Ground-state energy of soft matter in 6 dimensions with the dome-shaped repulsion max(0, 1 − (r/2.2)²)²

Identical classical particles lie in 6 dimensions at mean density 1, with the pair energy v(r) = max(0, 1 − (r/2.2)²)². They may coincide. Bound e₀, the infimum of the energy per particle e over all periodic configurations, with any cell and any number of particles in it.

Bounds are rounded outwards (lower ones down, upper ones up) after allowing for numerical error, which can move even a round value. Unless stated otherwise, gaps come from the printed bounds.

Poisson summation gives, for any smooth and rapidly falling radial h,
e = [ĥ(0) − h(0)]/2 + ½ Σ n (v − h)(r) + ½ Σ m ĥ(k),
where n is the mean number of partners at distance r, m ≥ 0 is the Bragg intensity at |k| > 0 (1 for each reciprocal vector of a lattice), and transforms use exp(−2πik·x). The first term is Cohn and Kumar's bound if h ≤ v and ĥ ≥ 0. Numerically v̂(0) = 58.59, and v̂ dips to −0.53 at k = 0.72, so h = v isn't allowed. The E₆* crystal has its first Bragg shell at 1.290, and putting that at the dip would take (1.290/0.72)⁶ = 33 particles per site.

The best trial crystal from a wider scan, and four of its rivals, with each pair on a site costing v(0) = 1. Both v and e use the unrounded r, and e covers all shells, with the tail bounded.
crystal | per site | first three r (n) on other sites | v(r) | e, at most
E₆ | 23 | 2.176 (1656), 3.078 (6210), 3.769 (16560) | 0.000461, 0, 0 | 11.39
E₆ | 22 | 2.16 (1584), 3.055 (5940), 3.742 (15840) | 0.00129, 0, 0 | 11.52
E₆ | 24 | 2.192 (1728), 3.1 (6480), 3.796 (17280) | 5.61×10⁻⁵, 0, 0 | 11.55
E₆ | 21 | 2.144 (1512), 3.031 (5670), 3.713 (15120) | 0.00257, 0, 0 | 11.95
E₆ | 25 | 2.207 (1800), 3.121 (6750), 3.822 (18000) | 0, 0, 0 | 12.01

A certificate of degree 3. With x = 0.4πr² and y = πk²/0.4, the transform takes x, x², x³ times e⁻ˣ to 3 − y, 12 − 8y + y², 60 − 60y + 15y² − y³ times 0.4^(−3) e⁻ʸ. So
h = (0.995 − 0.000594x + 0.197x² − 0.0371x³) e⁻ˣ has
ĥ = 0.4^(−3) (1.131218 + 0.650594y − 0.3595y² + 0.0371y³) e⁻ʸ.
Interval arithmetic proves h ≤ v and ĥ ≥ 0. It's nearly tight at r = 0 (v = 1.000, h = 0.9950), r = 2.19 (v = 8.227×10⁻⁵, h = 6.078×10⁻⁵) and k = 0.84 (ĥ = 0.00062). With ĥ(0) = 17.675 it gives e₀ ≥ 8.3.

Higher degrees, verified in the same way, with the best of five widths. Gaps are relative to the upper bound. The shells (uncertified) are the first with a weight over 0.001 in the relaxed optimum, the cheapest n, m ≥ 0 that obey Poisson's formula to that degree. No configuration need have them.
degree | x/πr² | r (n) | k (m) | lower bound | gap | seconds (for that width)
3 | 0.4 | 0 (16.6), 2.187 (1990) | 0.842 (113) | 8.42 | 26% | 0.03
7 | 0.4 | 0 (19.1), 2.182 (1817), 3.334 (1.53×10⁴) | 0.802 (90), 1.22 (706) | 9.81 | 14% | 0.03
15 | 0.5 | 0 (19.7), 2.18 (1770), 3.226 (1.01×10⁴) | 0.794 (85.5), 1.175 (482) | 10.14 | 11% | 0.06
27 | 0.5 | 0 (19.7), 2.18 (1768), 3.219 (9700) | 0.794 (85.3), 1.172 (468) | 10.15 | 11% | 0.1
Degree 41 gave no better verified bound. So 10.15 ≤ e₀ ≤ 11.39.

The gap, from unrounded values, shell by shell in the best trial state:
shell | n or m | share of gap
r = 0 | 22 | 0.1%
r = 2.176 | 1656 | 0.5%
r = 3.078 | 6210 | 9.5%
k = 0.75 | 54 | 34.2%
k = 0.919 | 72 | 49.2%
k = 1.186 | 432 | 0.4%
Farther shells supply 6.1%.

The last h also proves e₀ ≥ 10.65ρ − 0.5 at every density ρ. If no two particles are closer than r₀, h ≤ v is only needed beyond it, and degree 41 gives e ≥ 10.39 for r₀ = 0.2, e ≥ 10.92 for r₀ = 0.3 and e ≥ 14.87 for r₀ = 0.5. So no configuration that keeps all particles 0.5 apart can reach e₀.